Quantum bond vibrations in an acyclic C₁₃H₁₅⁺ skeleton

In a Su–Schrieffer–Heeger model without Coulomb terms, 12 π electrons in all, each of spin ½, move on 13 carbon atoms, bonded along 1–2–3–4–5–6–7–8–9–10–11–12, 9–13. The one-electron matrix h has −t on each of the 12 bonds, and each t is the coordinate of its own untruncated oscillator, with the potential (t − 1)²/κ and the quantum ω. In units of an unstrained bond's hopping, κ = 0.4 and ω = 0.1. Enclose the ground energy E, counted from the free oscillators' zero-point energy.

Bounds are rounded outwards (lower ones down, upper ones up), and both terms of a bond's energy are rounded so as to lower it. The tables' gaps come from the printed numbers.

At t = 1, det(x + h) = x(x¹² − 12x¹⁰ + 54x⁸ − 113x⁶ + 110x⁴ − 42x² + 3). The occupied Hückel levels are −2.033, −1.829, −1.502, −1.201, −0.855, −0.302, which give −15.444. A Lewis structure that doubles 1–2, 3–4, 5–6, 7–8, 9–13, 11–12, at t = 1.4, gives E ≤ −6·2.4 = −14.4.

At any geometry the electrons' energy is at least −tr|X| − μ, with X = h − μ, and tr|X| ≤ tr(A + XA⁻¹X)/2 for every matrix A > 0. That is quadratic in the t's, so H lies above a set of softened harmonic oscillators. For μ = 0 and a diagonal A, each atom adds −A/2. A bond gains −ct², with c the mean of 1/A on its two atoms, and its ground energy is −c/(1 − κc) + (ω/2)(√(1 − κc) − 1).
A = 1.8, as in McClelland's bound, gives E ≥ −13·0.9 − 12(0.7143 + 0.006) = −20.3436. Better, take A = 1.3 on the three atoms with one bond, 1.8 on the nine atoms with two bonds and 2.2 on the one atom with three bonds:
two bonds of type 1–2: c = 155/234, 1 − κc = 86/117, energy −0.9012 − 0.0072
one bond of type 1–3: c = 175/286, 1 − κc = 108/143, energy −0.8102 − 0.0066
seven bonds of type 2–2: c = 5/9, 1 − κc = 7/9, energy −0.7143 − 0.006
two bonds of type 2–3: c = 50/99, 1 − κc = 79/99, energy −0.633 − 0.0054
So E ≥ −(3·1.3 + 9·1.8 + 1·2.2)/2 − 2·0.9084 − 1·0.8168 − 7·0.7203 − 2·0.6384 = −20.1025.

From above, relaxing the bonds to t = 1 + κp, with p the bond order, moves the levels to −2.52, −2.29, −1.90, −1.54, −1.11, −0.47, at an elastic cost of 2.119. From the unrounded levels, that determinant gives E ≤ −17.538, and mixing in states with one phonon and one electron–hole pair gives E ≤ −17.564 (20 ms). The unrounded levels' HOMO–LUMO gap goes from 0.302 to 0.469. The tables give upper minus lower bound relative to the upper bound's gain over Hückel, here 2.120. The choice A = |X|, with μ at the Fermi level, makes the inequality exact at one geometry. At the relaxed one its diagonal is 1.21, 1.73, 1.57, 1.63, 1.61, 1.60, 1.65, 1.54, 2.03, 1.42, 1.76, 1.12, 1.02. The first two rows are worked above, and each later bound is a separate certificate with a full matrix A.
A | E ≥ | gap
a number | −20.3436 | 131%
by number of bonds | −20.1025 | 120%
|X| with every t ≈ 1.26 | −17.992 | 20%
|X| at the relaxed geometry | −17.703 | 6.6%
optimized (20 ms) | −17.693 | 6.1%

At the relaxed geometry the comparison potential touches the true one and is convex, so for classical nuclei that geometry is the global minimum (to 10⁻⁶ in energy). The optimized A leaves frequencies of 0.55, 0.58, 0.65, 0.68, 0.71, 0.75, 0.77, 0.85, 0.87, 0.88, 0.89, 0.90 times ω. Against the determinant it loses 0.155, 5.0% of that in the potential's minimum and 95.0% in zero-point energy, while the phonon admixture gains 0.026. Uncertified:
bonds | Hückel p | relaxed t | mean t in the lower bound
1–2 | 0.86 | 1.36 | 1.35
2–3 | 0.50 | 1.18 | 1.18
3–4 | 0.75 | 1.32 | 1.31
4–5 | 0.54 | 1.19 | 1.20
5–6 | 0.74 | 1.31 | 1.30
6–7 | 0.53 | 1.19 | 1.20
7–8 | 0.77 | 1.33 | 1.31
8–9 | 0.44 | 1.16 | 1.16
9–10 | 0.52 | 1.21 | 1.20
9–13 | 0.70 | 1.29 | 1.29
10–11 | 0.59 | 1.23 | 1.23
11–12 | 0.78 | 1.32 | 1.32

one change | range of relaxed t | E ≥, relaxed A | E ≥, optimized A | E ≤ | gap
ω = 0.03 | as above | −17.588 | −17.587 | −17.546 | 2.0%
ω = 0.3 | as above | −18.030 | −17.966 | −17.608 | 17%
ω = 0.5 | as above | −18.357 | −18.213 | −17.645 | 26%
ω = 1 | as above | −19.175 | −18.772 | −17.718 | 46%
κ = 0.1 | 1.04 to 1.09 | −16.009 | −16.008 | −15.971 | 7.0%
κ = 0.2 | 1.08 to 1.18 | −16.574 | −16.570 | −16.500 | 6.6%
κ = 0.3 | 1.12 to 1.27 | −17.138 | −17.132 | −17.031 | 6.4%
κ = 1.2 | 1.37 to 2.13 | unstable | −22.232 | −21.922 | 4.8%
κ = 1.5 | 1.43 to 2.43 | unstable | −23.976 | −23.596 | 4.7%